Weighted clusters for the transverse-field Ising ferromagnet on the fluorite net, h = 4

Spins 1/2 with Pauli matrices X, Y, Z sit on the infinite fluorite net (eight- and four-coordinated sites). Its 3D cell has three sites (A, B1, B2), and B1(1,0,0) is B1 shifted by (1,0,0) cells. Each cell's eight bonds are equivalent, with J = −1: A–B1, A–B1(1,0,0), A–B1(0,1,0), A–B1(0,0,−1), A–B2, A–B2(0,1,0), A–B2(−1,1,0), A–B2(0,1,1).
H = Σ J ZᵢZⱼ − h Σ Xᵢ counts each bond once, with h = 4. Bound the ground-state energy per site, e.

Bounds are rounded outwards (lower ones down, upper ones up). Unless stated otherwise, gaps and percentages come from the printed numbers.

Let z be the mean of ⟨ZZ⟩ over the bonds and x(A), x(B) those of ⟨X⟩ over each letter's sites. Then e = −(8/3)z − (4/3)x(A) − (8/3)x(B). A site's X term anticommutes with its half of its bonds, of norm 4 at an A site and 2 at a B site. Their squares add, so e ≥ −(1/3)√(4² + 4²) − (2/3)√(4² + 2²) ≥ −4.8671.

Any state bounds e from above. These repeat a unit along the given cell vectors, perhaps with commuting or disjoint gates on top, so that interval arithmetic can evaluate them on the infinite lattice.
optimized unit | repeated by | e ≤
three unentangled spins | (1,0,0) (0,1,0) (0,0,1) | −4.2163
three spins with 8 commuting gates exp(−iθSᶻSᶻ), one a bond, in local axes | (1,0,0) (0,1,0) (0,0,1) | −4.2532
one 15-site cluster | (1,0,2) (1,−1,−1) (0,2,1) | −4.2360
one 15-site cluster joined by three 4-site and one 3-site gate | (1,0,2) (1,−1,−1) (0,2,1) | −4.2489

For Anderson's cluster bound, spread one cell's total couplings, −8 for z, −4 for x(A) and −8 for x(B), over the matching terms in a cluster, to make an operator W. Averaged over its symmetry copies, ⟨W⟩ = 3e in the ground state, so e ≥ λ/3 for its lowest eigenvalue λ. The weights can be tuned, and other terms added with weights that cancel over equivalent places, since neither changes that average. These are six of 42 clusters tried with tuned weights, each the best trade-off of bound and simplicity in its size range, except IV, picked as a weaker contrast:
I, B1 with its four neighbours: B1, A, A(−1,0,0), A(0,−1,0), A(0,0,1)
II, a square with two of its 16 neighbours and one further site: A, B1, A(0,−1,0), B2, A(−1,0,0), A(0,0,1), B2(−1,1,1)
III, A with five of its eight neighbours and three further sites: A, B1, B2(0,1,0), B1(1,0,0), B1(0,1,0), B1(0,0,−1), A(1,0,0), A(0,1,0), A(0,0,−1)
IV, B1 with its four neighbours and four further sites: B1, A, A(−1,0,0), A(0,−1,0), A(0,0,1), B2(0,1,0), B2(0,−1,0), B2(−2,1,0), B2(0,1,2)
V, A with seven of its eight neighbours and three further sites: A, B1, B1(1,0,0), B1(0,1,0), B1(0,0,−1), B2, B2(−1,1,0), B2(0,1,1), A(−1,0,0), A(0,−1,0), A(0,0,1)
VI, A with its eight neighbours and three further sites: A, B1, B2(0,1,0), B1(1,0,0), B1(0,1,0), B1(0,0,−1), B2, B2(−1,1,0), B2(0,1,1), A(−1,0,0), A(0,−1,0), A(0,0,1)

The table has certified lower bounds on e, with the number of free weights in brackets. The gap is from a row's best bound to the best trial state's energy, relative to that energy's magnitude, 4.2532.
cluster | sites | bonds | equal weights | tuned weights | added pair terms | added three-site terms | gap | seconds
I | 5 | 4 | −4.4004 | none free | none free | none free | 3.5% | <0.1
II | 7 | 8 | −4.4470 | −4.3702 (2) | −4.3678 (7) | −4.3670 (21) | 2.7% | 0.4
III | 9 | 11 | −4.4598 | −4.3461 (7) | −4.3338 (21) | −4.3337 (70) | 1.9% | 3
IV | 9 | 8 | −4.5577 | −4.3592 (2) | −4.3581 (4) | −4.3581 (6) | 2.5% | 0.6
V | 11 | 13 | −4.4770 | −4.3258 (7) | −4.3112 (30) | −4.3111 (155) | 1.4% | 44
VI | 12 | 14 | −4.4808 | −4.3162 (9) | −4.3018 (46) | not run | 1.1% | 8
On VI, tuned weights close 72% of the gap from −4.4808 and added pair terms 6.3%.

Number the sites of VI from 1 to 12. Each row's terms share its weight evenly.
for | terms | equal weight | mean in a ground state of that W | tuned weight
z | 1–2 | −4/7 | 0.601 | −1.5
z | 1–3 | −4/7 | 0.387 | −0.6
z | 1–4, 1–5, 1–6 | −12/7 | 0.387 | −1.7
z | 1–7, 1–8, 1–9 | −12/7 | 0.489 | −1.9
z | 2–10, 2–11, 2–12 | −12/7 | 0.456 | −2
z | 7–11, 8–10, 9–12 | −12/7 | 0.418 | −0.3
x(A) | 1 | −1 | 0.549 | −3.2
x(A) | 10, 11, 12 | −3 | 0.836 | −0.8
x(B) | 2 | −1 | 0.683 | −4
x(B) | 3 | −1 | 0.916 | −0.5
x(B) | 4, 5, 6 | −3 | 0.916 | −1.4
x(B) | 7, 8, 9 | −3 | 0.826 | −2.1
Equal weights let x(B) be 0.683 on site 2 but 0.916 on the equivalent site 3. Tuning gives these two terms the weights −4.0 and −0.50, and both means become 0.868 in a mixture of the tuned W's lowest states. With these rounded weights, interval Cholesky factorization proves W ≥ −12.9490, so e ≥ −4.3164. The table's −4.3162 comes from a separate certificate, with the weights tuned to seven decimals.

That optimum still tells apart operators that the lattice makes equivalent. Added terms equalize the sets (a), (b) and (c) in turn, each the best of up to four tried, using six of the 37 further free weights.
set | added terms | mean just before its turn | weight
(a) | Z₁Z₁₂, Z₁Z₁₀, Z₁Z₁₁ | 0.393 | −0.55
(a) | Z₁₀Z₁₁, Z₁₀Z₁₂, Z₁₁Z₁₂ | 0.480 | 0.55
(b) | Z₂Z₄, Z₂Z₅, Z₂Z₆ | 0.257 | −0.32
(b) | Z₃Z₉, Z₃Z₇, Z₃Z₈ | 0.280 | 0.11
(b) | Z₄Z₅, Z₄Z₆, Z₅Z₆ | 0.282 | 0.11
(b) | Z₇Z₉, Z₇Z₈, Z₈Z₉ | 0.278 | 0.1
(c) | Z₂Z₇, Z₂Z₈, Z₂Z₉ | 0.261 | −0.32
(c) | Z₃Z₄, Z₃Z₅, Z₃Z₆ | 0.284 | 0.12
(c) | Z₄Z₇, Z₄Z₉, Z₅Z₈, Z₅Z₉, Z₆Z₇, Z₆Z₈ | 0.283 | 0.2
The twelve earlier weights are now −1.3, −0.72, −2.11, −2.13, −1.7, −0.04, −4, 0, −3.94, −0.47, −1.75, −1.84. With this rounding, W ≥ −12.9109, so e ≥ −4.3037, a gain of 0.0127. With unrounded weights, the three steps bring 82%, 9% and 9% of the gain. The table's −4.3018 comes from a separate certificate, with all 46 free weights tuned to seven decimals.

The best lower bound is the table's entry for VI with added pair terms, whose certificate isn't printed. So −4.3018 ≤ e ≤ −4.2532, which is 0.0369 to 0.0855 below the unentangled state's −4.2163. Quantum Monte Carlo on 1536 sites at temperature 1/10 gives an uncertified −4.2560 ± 0.0010, 94% of the way from the lower bound to the upper.
uncertified mean | optimum of cluster VI | best trial state | difference × coefficient in e
z | 0.3725 | 0.4301 | −0.1536
x(A) | 0.7584 | 0.6886 | 0.0931
x(B) | 0.8615 | 0.8206 | 0.1091
The last column adds up to 0.0486, which is cluster VI's gap.

Retuning cluster V, without added terms, at other values of h gives these bounds, beside its uncertified means:
h | e ≥ | z | x(A) | x(B)
1 | −2.7704 | 0.96 | 0.13 | 0.25
2 | −3.0772 | 0.85 | 0.28 | 0.47
3 | −3.5887 | 0.64 | 0.51 | 0.68
5 | −5.2155 | 0.22 | 0.90 | 0.94
6 | −6.1622 | 0.15 | 0.95 | 0.97
8 | −8.1099 | 0.09 | 0.98 | 0.99
Used as a trial state at another h, the original ground state has energy e + (−(1/3)x(A) − (2/3)x(B))(h − 4), which can't be below that row's bound. Since e ≤ −4.2532, h = 6 gives (1/3)x(A) + (2/3)x(B) ≤ (−6.1622 + 4.2532)/(−2) ≤ 0.955 and h = 3 gives (1/3)x(A) + (2/3)x(B) ≥ (−3.5887 + 4.2532)/1 ≥ 0.664.